Casimir bounds for spins 1/2 on an elongated pentagonal bipyramid

All 12 sites have spin s = 1/2. H = Σ J Sᵢ·Sⱼ over 25 bonds:
J = 1 on the path 1–2–…–5, the path 6–7–…–10, 1–5, 1–6, 1–11, 2–7, 2–11, 3–8, 3–11, 4–9, 4–11, 5–10, 5–11, 6–10, 6–12, 7–12, 8–12, 9–12, 10–12
Bound E₀, the lowest of its 4096 energies, by splitting H into solvable pieces.

Bounds are rounded outwards (lower ones down, upper ones up). Gaps, the slack and its shares come from the printed numbers.

If H is a sum of pieces, E₀ is at least the sum of their lowest eigenvalues. S(A) sums the spins on the sites A, so S(A)² = Σ s(s+1) + 2Σ Sᵢ·Sⱼ. Two such spins of sizes a and b, coupled to c (written a ⊗ b → c), have S(A)·S(B) = [c(c+1) − a(a+1) − b(b+1)]/2. Images are under the 20 symmetries generated by (1 2)(3 5)(6 7)(8 10), (1 5 4 3 2)(6 10 9 8 7) and (1 6)(2 7)(3 8)(4 9)(5 10)(11 12).

Minimizing each bond, E₀ ≥ −25×(1/2)×(1/2 + 1) = −18.75. That would need S₁₁·S(1…5) = −5×0.75 = −3.75, below its minimum −1.75.

A star is a site with some of its neighbours. A linear program shares the couplings among stars:
  0.5 S₁₁·S(1…5) ≥ −0.5×(1/2)×(5/2 + 1) = −0.875; likewise S₁₂·S(6…10)
  0.5 S₁·S(2,5,6,11) ≥ −0.5×(1/2)×(2 + 1) = −0.75 [10 images]
Pairs in several pieces get their full J: 2×0.5 = 1 on 1–2, 1–6, 1–11 (and pairs equivalent by symmetry). So E₀ ≥ −2×0.875 − 10×0.75 = −9.25. No weights do better: ⟨Sᵢ·Sⱼ⟩ = −0.25 on 1–2; −0.65 on 1–6; −0.35 on 1–11 (and images) obeys all such inequalities at this energy. But it makes S(1,2,11)² = 2.25 + 2×(−0.25 − 2×0.35) = 0.35, below its minimum 0.75.

Adding triangles:
  0.25 S₁·S(2,6) ≥ −0.25×(1/2)×(1 + 1) = −0.25 [20 images]
  0.25 S(1,2,11)² ≥ 0.25×(1/2)×(3/2) = 0.1875 [10 images]
Pairs in several pieces get their full J: 0.5 + 2×0.25 = 1 on 1–2; 4×0.25 = 1 on 1–6; 2×0.5 = 1 on 1–11 (and pairs equivalent by symmetry). Subtract the squares' s(s+1) terms, 7.5×0.75 = 5.625. So E₀ ≥ −20×0.25 + 10×0.1875 − 5.625 = −8.75. Bicliques such as S(1,3)·S(2,11) gain nothing.

S(A)², S(B)² and S(A)·S(B) commute, so mixed pieces are solvable too, bonded or not:
  −(21/500) S₁·S(2,3,7,10,12) + (7/1000) S(2,3,7,10,12)² is least at 1/2 ⊗ 3/2 → 2: −(21/500)×(3/4) + (7/1000)×(15/4) = −21/4000 [20 images]
  (103/500) S₁₁·S(1…5) + (17/500) S(1…5)² is least at 1/2 ⊗ 3/2 → 1: (103/500)×(−5/4) + (17/500)×(15/4) = −13/100 [2 images]
  (117/250) S₁·S(2,5,6,11) + (59/1000) S(2,5,6,11)² is least at 1/2 ⊗ 1 → 1/2: (117/250)×(−1) + (59/1000)×2 = −7/20 [10 images]
  −(3/125) S(1,2)·S(3,4,8) + (3/500) S(1,2)² + (1/125) S(3,4,8)² is least at 1 ⊗ 3/2 → 5/2: −(3/125)×(3/2) + (3/500)×2 + (1/125)×(15/4) = 3/500 [20 images]
  −(1/250) S(1,2)·S(6,10,12) + (1/1000) S(1,2)² + (1/500) S(6,10,12)² is least at 1 ⊗ 1/2 → 3/2: −(1/250)×(1/2) + (1/1000)×2 + (1/500)×(3/4) = 3/2000 [20 images]
  −(1/50) S(1,11)·S(6,7,10) + (1/200) S(1,11)² + (7/1000) S(6,7,10)² is least at 1 ⊗ 1/2 → 3/2: −(1/50)×(1/2) + (1/200)×2 + (7/1000)×(3/4) = 21/4000 [10 images]
  (1/500) S(1,2,11)² ≥ (1/500)×(1/2)×(3/2) = 3/2000 [10 images]
  −(3/125) S₁·S₇ ≥ −(3/125)×(1/2)×(1/2) = −3/500; likewise S₁·S₁₀, S₂·S₆, S₂·S₈, S₃·S₇, S₃·S₉, S₄·S₈, S₄·S₁₀, S₅·S₆ and S₅·S₉
  −(7/500) S₁·S₁₂ ≥ −(7/500)×(1/2)×(1/2) = −7/2000; likewise S₂·S₁₂, S₃·S₁₂, S₄·S₁₂, S₅·S₁₂, S₆·S₁₁, S₇·S₁₁, S₈·S₁₁, S₉·S₁₁ and S₁₀·S₁₁
Pairs in several pieces get their full J: 2×117/250 + 17/250 + 2×2/125 + 4×7/500 + 2×3/250 + 3×1/250 + 2×1/500 − 2×3/125 − 2×21/500 = 1 on 1–2; 59/500 + 17/250 + 3×7/500 − 6×3/125 − 2×21/500 = 0 on 1–3; 2×117/250 + 4×2/125 + 4×7/500 − 4×1/250 − 2×1/50 = 1 on 1–6; 2×59/500 + 2×2/125 + 2×7/500 − 4×1/250 − 2×1/50 − 3×3/125 − 4×21/500 = 0 on 1–7; 4×7/500 − 2×1/250 − 2×3/125 = 0 on 1–8; 117/250 + 103/500 + 2×59/500 + 4×7/500 + 1/100 + 6×1/250 = 1 on 1–11; 59/500 + 4×7/500 − 4×1/250 − 7/500 − 3×1/50 − 2×21/500 = 0 on 1–12 (and pairs equivalent by symmetry). Subtract the squares' s(s+1) terms, (93/20)×(3/4) = 279/80. So E₀ ≥ −20×21/4000 − 2×13/100 − 10×7/20 + 20×3/500 + 20×3/2000 + 10×21/4000 + 10×3/2000 − 10×3/500 − 10×7/2000 − 279/80 = −723/100.

Any state's mean energy bounds E₀ from above. A collinear state with 3, 5, 6, 7, 9, 11 down frustrates 1–2, 3–11, 5–11, 6–7, 8–12, 10–12 and gives −19×0.25 + 6×0.25 = −3.25. In a coupled state Sᵢ acts as gᵢS(A) (projection theorem), with g = 1 at first. Joining A to B adds the energy K times the product S(A)·S(B), where K = Σ J gᵢgⱼ over the bonds between them:
  Align S(1,10) to 1: g = 1/2.
  Align S(2,4) to 1: g = 1/2.
  Align S(5,6) to 1: g = 1/2.
  Align S(7,9) to 1: g = 1/2.
  S(7,9) with S₁₂, 1 ⊗ 1/2 → 1/2: product (0.75 − 2 − 0.75)/2 = −1, K = 2×1×(1/2) = 1, energy −1; g scales by (2 − 1)/0.75 = 4/3 and −1/3.
  S(1,10) with S(5,6), 1 ⊗ 1 → 0: product (0 − 2 − 2)/2 = −2, K = 4×1×(1/2)×(1/2) = 1, energy −2.
  S(2,4) with S₁₁, 1 ⊗ 1/2 → 1/2: product (0.75 − 2 − 0.75)/2 = −1, K = 2×1×(1/2) = 1, energy −1; g scales by (2 − 1)/0.75 = 4/3 and −1/3.
  S₃ with S(7,9,12), 1/2 ⊗ 1/2 → 1: product (2 − 0.75 − 0.75)/2 = 0.25, K = 0, energy 0; g scales by 1/2 and 1/2.
  S(2,4,11) with S(3,7,9,12), 1/2 ⊗ 1 → 1/2: product (0.75 − 0.75 − 2)/2 = −1, K = 2×1×(1/2)×(2/3) + 2×1×(1/3)×(2/3) + 1×(−1/3)×(1/2) = 17/18, energy −17/18; g scales by (0.75 − 1)/0.75 = −1/3 and 4/3.
  S(2,3,4,7,9,11,12) with S₈, 1/2 ⊗ 1/2 → 0: product (0 − 0.75 − 0.75)/2 = −0.75, K = 1×(2/3) + 2×1×(4/9) + 1×(−2/9) = 4/3, energy −1.
So E₀ ≤ −3×1 − 2 − 17/18 = −107/18, with S = 0.

method | certified E₀ | relative gap to −6.4811
25 bonds | ≥ −18.7500 | 189%
+ 162 stars | ≥ −9.2500 | 43%
+ 10 triangles | ≥ −8.7500 | 35%
+ 15 bicliques | ≥ −8.7500 | 35%
112 pieces as above | ≥ −7.2300 | 12%
best mixed pieces found on pairs, ≤ 6 connected sites, stars or bicliques (<0.1 s) | ≥ −7.2006 | 11%
SDP, ⟨O†O⟩ ≥ 0 for O linear in the spins (8 moments, <0.1 s) | ≥ −10.8542 | 67%
SDP, O quadratic (107 moments, <0.1 s) | ≥ −6.6626 | 2.8%
collinear | ≤ −3.2500 | 50%
coupled | ≤ −5.9444 | 8.3%
diagonalization (blocks ≤ 297, <0.1 s) | −6.4812 to −6.4811 | 0

Uncertified ⟨Sᵢ·Sⱼ⟩, averaged over images, in the ground state (coupled state in brackets): −0.251 (−0.233) on 1–2, −0.477 (−0.389) on 1–6, −0.158 (−0.167) on 1–11. The last split's slack, −6.4811 + 7.23 = 0.7489, divides among its pieces by how far their means in that state (from unrounded correlations) exceed their minima:
piece | mean | minimum | share with images
−0.042 S₁·S(2,3,7,10,12) + 0.007 S(2,3,7,10,12)² | 0.0071 | −21/4000 | 33%
−0.024 S(1,2)·S(3,4,8) + 0.006 S(1,2)² + 0.008 S(3,4,8)² | 0.0134 | 0.006 | 20%
0.468 S₁·S(2,5,6,11) + 0.059 S(2,5,6,11)² | −0.3404 | −0.35 | 13%
−0.02 S(1,11)·S(6,7,10) + 0.005 S(1,11)² + 0.007 S(6,7,10)² | 0.0143 | 21/4000 | 12%
0.206 S₁₁·S(1…5) + 0.034 S(1…5)² | −0.096 | −0.13 | 9%
−0.004 S(1,2)·S(6,10,12) + 0.001 S(1,2)² + 0.002 S(6,10,12)² | 0.0036 | 0.0015 | 6%
−0.024 S₁·S₇ | −0.0034 | −0.006 | 3%
−0.014 S₁·S₁₂ | −0.0012 | −0.0035 | 3%
0.002 S(1,2,11)² | 0.0022 | 0.0015 | 1%

Diagonalization finds S = 0 for the ground state. It puts other total spins, led by 1, above −5.8888, so at least 0.5923 higher.